The first electron miniband of a nonpolar GaN/AlGaN superlattice with five layers in 7.1 nm

At zero in-plane momentum, an electron's envelope u(z) has H = −(d/dz) p (d/dz) + V, with p = (38.1/m) meV nm² for a relative mass m. These model layers repeat without end:

layer | material | d (nm) | V (meV) | m
1 | Al0.5Ga0.5N | 0.8 | 850 | 0.26
2 | GaN | 2.5 | 0 | 0.2
3 | Al0.25Ga0.75N | 0.5 | 400 | 0.23
4 | GaN | 2.5 | 0 | 0.2
5 | Al0.1Ga0.9N | 0.8 | 160 | 0.21

Enclose miniband 1 for all Bloch vectors, in meV.

All bounds are rounded outwards (lower ones down, upper ones up). Widths, gaps and percentages come from the printed bounds.

A free (Neumann) cut lets u jump, so it can only lower the levels. A hard (Dirichlet) one forces u = 0, and can only raise them. Neither leaves any dependence on the Bloch vector. Cutting all five interfaces leaves boxes with levels V + p(jπ/d)², from j = 0 if free and j = 1 if hard. Here p ≈ 146.54, 190.5, 165.65, 190.5, 181.43 and pπ²/d² ≈ 2260, 301, 6540, 301, 2798. Rounded outwards, the free levels start 0, 0 and the hard ones 301, 301.

Cutting through the middles of layers 1 and 3 leaves two wells.

between layers | lowest free levels ≥ | lowest hard levels ≤
1 and 3 | 82.2 | 186.7
3 and 1 | 71.1, 322.3 | 137.1, 526.3

Sorted, these put miniband 1 in [71.1, 137.1] and miniband 2 above 82.2, which doesn't separate them.

Each level is certified by a count. A layer's solution with end values u and w gives ⟨H − E⟩ = a(u² + w²) − 2buw, where q = √(|E − V|/p), a = pq cot qd and b = pq/sin qd (hyperbolic if E < V). Adding these forms gives an exact Schur complement, a cyclic matrix in which neighbouring interfaces couple by −b (the last by +b if u is antiperiodic). So the levels below E number Σ ⌊qd/π⌋, over layers with E > V, plus that matrix's negative pivots (Wittrick–Williams).

By Floquet theory the bottom of miniband 1 is the first periodic level. At E = 75.9, with p and q unrounded in the later columns:

layer | E − V | q | qd | a | b
1 | −774.1 | 2.2984 | 1.839 | 354.28 | 109.90
2 | 75.9 | 0.6312 | 1.578 | −0.87 | 120.25
3 | −324.1 | 1.3988 | 0.699 | 383.64 | 305.76
4 | 75.9 | 0.6312 | 1.578 | −0.87 | 120.25
5 | −84.1 | 0.6808 | 0.545 | 248.78 | 215.95

From the interface before layer 1, the diagonal is 603.06, 353.41, 382.77, 382.77, 247.91 and the corner entry −215.95. These rounded entries have pivots 603, 333, 339, 107, 0.41, of the same signs as the exact ones, so the count is 0 + 0 = 0 and the bottom is above 75.9.

The top of miniband 1 is the first antiperiodic level. At E = 83.3:

layer | E − V | q | qd | a | b
1 | −766.7 | 2.2874 | 1.830 | 352.90 | 110.39
2 | 83.3 | 0.6613 | 1.653 | −10.40 | 126.40
3 | −316.7 | 1.3827 | 0.691 | 382.48 | 306.31
4 | 83.3 | 0.6613 | 1.653 | −10.40 | 126.40
5 | −76.7 | 0.6502 | 0.520 | 246.88 | 216.87

From the interface before layer 1, the diagonal is 599.78, 342.50, 372.08, 372.08, 236.48 and the corner entry 216.87. These rounded entries have pivots 600, 322, 322, 81.1, −0.94, of the same signs as the exact ones, so the count is 0 + 1 = 1 and the top is below 83.3.

Bisecting on the same count gives the levels for each choice of cut:

cut at | bottom ≥ | top ≤ | excess over the last row's width | time
every interface | 0 | 301 | 4040% | –
every barrier | 71.1 | 137.1 | 808% | 0.4 s
middle of layer 1 only | 75.79 | 83.24 | 2.5% | 0.1 s on average
middle of layer 2 only | 65.6 | 98.4 | 351% | –
middle of layer 3 only | 72.3 | 130.2 | 696% | –
middle of layer 4 only | 72.0 | 120.2 | 563% | –
middle of layer 5 only | 54.4 | 93.1 | 432% | –
no cut | 75.94 | 83.21 | – | 89 ms

The free cut in layer 3 loses about 3.6 at the bottom. Adding γu² just after it and subtracting γu² just before it changes nothing in the uncut crystal, but makes the bound 74.81 at γ = 12, 75.94 at γ = 23 and 70.14 at γ = 46 meV nm. These γ are chosen from the uncut crystal's edge state, as about half, once and twice its p(du/dz)/u ≈ 23.2 there.

With no cut, the bottom is also at most 75.95 and the top at least 83.20, so the width lies in [7.25, 7.27]. Miniband 2 starts in [142.30, 142.31], so the gap above lies in [59.09, 59.11].